Charge transfer with three strictly correlated electrons on 8 sites of a simple cubic lattice

A finite lattice model has three electrons, at most one per site. The sites are A (0,0,0), B (0,0,1), C (1,0,1), D (0,1,1), E (0,2,1), F (0,0,2), G (0,1,2), H (1,1,2). The softened Coulomb pair energy 240/(r + 1) is rounded to w = 120, 99, 88, 80, 74, 70 at squared distances r² = 1, 2, 3, 4, 5, 6. For 0 ≤ x ≤ 0.5 the mean occupations are ρ = A 0.2, B 0.2 + x, C 0.1 + x, D 0.4, E 0.2, F 0.4, G 1 − x, H 0.5 − x. A plan is a mixture of configurations (lists of occupied sites) with these means, and V(x) is the least mean repulsion of any plan.

The pair energies are
    B   C   D   E   F   G   H
A 120  99  99  74  80  74  70
B     120 120  80 120  99  88
C          99  74  99  88  99
D             120  99 120  99
E                  74  99  88
F                     120  99
G                         120

Lower bounds. For a potential u on the sites, let c be the least of repulsion minus summed u over the 56 configurations. Averaging over a plan gives V(x) ≥ c + Σ u_i ρ_i(x), a line of slope u_B + u_C − u_G − u_H. Each u below is optimal at the stated x, and a configuration that attains c is in brackets.
1. At x = 0, u = (0, 43, 26, 75, 29, 58, 100, 58) has c = 264 − 158 = 106 (AGH) and Σuρ = 199.2 − 89x, so V ≥ 305.2 − 89x.
2. At x = 0.5, u = (10, 67, 29, 61, 0, 29, 33, 1) has c = 278 − 100 = 178 (ADF) and Σuρ = 87.8 + 62x, so V ≥ 265.8 + 62x.
3. Lines 1 and 2 cross at x ≈ 0.26, where u = (6, 54, 29, 54, 0, 44, 54, 29) has c = 274 − 104 = 170 (AFG) and Σuρ = 122.6, so V ≥ 292.6.
4. Lines 1 and 3 cross at x ≈ 0.14, where u = (0, 43, 26, 65, 19, 58, 90, 48) has c = 274 − 148 = 126 (AFG) and Σuρ = 178.2 − 69x, so V ≥ 304.2 − 69x.
5. Lines 2 and 3 cross at x ≈ 0.43, where u = (10, 60, 29, 54, 0, 46, 50, 25) has c = 278 − 110 = 168 (ADF) and Σuρ = 119.4 + 14x, so V ≥ 287.4 + 14x.
6. Lines 3 and 4 cross at x ≈ 0.17, where u = (0, 54, 33, 54, 4, 54, 64, 33) has c = 274 − 118 = 156 (AFG) and Σuρ = 138.6 − 10x, so V ≥ 294.6 − 10x.
7. Lines 3 and 5 cross at x ≈ 0.37, where u = (10, 56, 29, 56, 0, 42, 52, 25) has c = 261 − 91 = 170 (ACG) and Σuρ = 119.8 + 8x, so V ≥ 289.8 + 8x.
8. Lines 4 and 6 cross at x ≈ 0.16, where u = (0, 50, 33, 65, 19, 65, 90, 48) has c = 274 − 155 = 119 (AFG) and Σuρ = 183.1 − 55x, so V ≥ 302.1 − 55x.

Upper bounds. At both ends, and wherever the highest line changes, a plan attains it:
x = 0: 0.2 AGH + 0.2 BGH + 0.2 DFG + 0.2 EFG + 0.1 CDG + 0.1 DGH costs 0.2·264 + 0.2·307 + 0.2·339 + 0.2·293 + 0.1·307 + 0.1·339 = 305.2.
Lines 1 and 4, x = 1/20 = 0.05: 0.2 AGH + 0.2 BGH + 0.2 DFG + 0.15 CDG + 0.15 EFG + 0.05 BEG + 0.05 DFH costs 0.2·264 + 0.2·307 + 0.2·339 + 0.15·307 + 0.15·293 + 0.05·278 + 0.05·297 = 300.75.
Lines 4 and 8, x = 2.1/14 = 0.15: 0.25 CDG + 0.2 AFG + 0.2 BGH + 0.15 BEG + 0.15 DFH + 0.05 EFG costs 0.25·307 + 0.2·274 + 0.2·307 + 0.15·278 + 0.15·297 + 0.05·293 = 293.85.
Lines 8 and 6, x = 7.5/45 = 1/6: 7/30 CDG + 0.2 AFG + 0.2 BEG + 1/6 BGH + 1/6 DFH + 1/30 CFG costs (7/30)·307 + 0.2·274 + 0.2·278 + (1/6)·307 + (1/6)·297 + (1/30)·307 = 4394/15.
Lines 6 and 3, x = 2/10 = 0.2: 0.2 AFG + 0.2 BEG + 0.2 BGH + 0.2 CDG + 0.1 CDF + 0.1 DFH costs 0.2·274 + 0.2·278 + 0.2·307 + 0.2·307 + 0.1·297 + 0.1·297 = 292.6.
Lines 3 and 7, x = 2.8/8 = 0.35: 0.2 AFG + 0.2 BCG + 0.2 BEG + 0.2 CDF + 0.15 BDH + 0.05 CDG costs 0.2·274 + 0.2·307 + 0.2·278 + 0.2·297 + 0.15·307 + 0.05·307 = 292.6.
Lines 7 and 5, x = 2.4/6 = 0.4: 0.3 BCG + 0.2 BEG + 0.2 CDF + 0.1 ADF + 0.1 AFG + 0.1 BDH costs 0.3·307 + 0.2·278 + 0.2·297 + 0.1·278 + 0.1·274 + 0.1·307 = 293.
Lines 5 and 2, x = 21.6/48 = 0.45: 0.4 BCG + 0.2 ADF + 0.15 BEG + 0.15 CDF + 0.05 BDH + 0.05 BEF costs 0.4·307 + 0.2·278 + 0.15·278 + 0.15·297 + 0.05·307 + 0.05·274 = 293.7.
x = 0.5: 0.4 BCG + 0.2 ADF + 0.1 BCE + 0.1 BDG + 0.1 BEF + 0.1 CDF costs 0.4·307 + 0.2·278 + 0.1·274 + 0.1·339 + 0.1·274 + 0.1·297 = 296.8.
Mixing neighbouring plans attains it in between, so V is exact throughout. Its greatest sag below its end-to-end chord is 9.47, and relative to that the largest gap was 112% with 2 lines, 19% with 3, 9.0% with 4, 3.4% with 5 and 1.9% with 6 or 7.

At a kink two potentials are optimal, so their difference stops a combination of counts n from fluctuating:
x | slope | in every optimal plan
0.05 | −89 → −69 | n(ABCF) = 1
0.15 | −69 → −55 | n(BCF) = 1
1/6 | −55 → −10 | 19n(B) + 15n(AC) + 4n(DF) − 11n(G) = 8
0.2 | −10 → 0 | 5n(A) + 2n(BD) − 3n(FG) = −1, and also n(ABD) = 1
0.35 | 0 → 8 | 3n(A) + 2n(BD) + n(CE) − n(H) = 3
0.4 | 8 → 14 | 2n(BF) − n(DG) = 1
0.45 | 14 → 62 | 7n(BD) − 17n(FG) − 24n(H) = −10, and also n(FGH) = 1
For any bias b between 14 and 62, V(x) − bx is least at x = 0.45.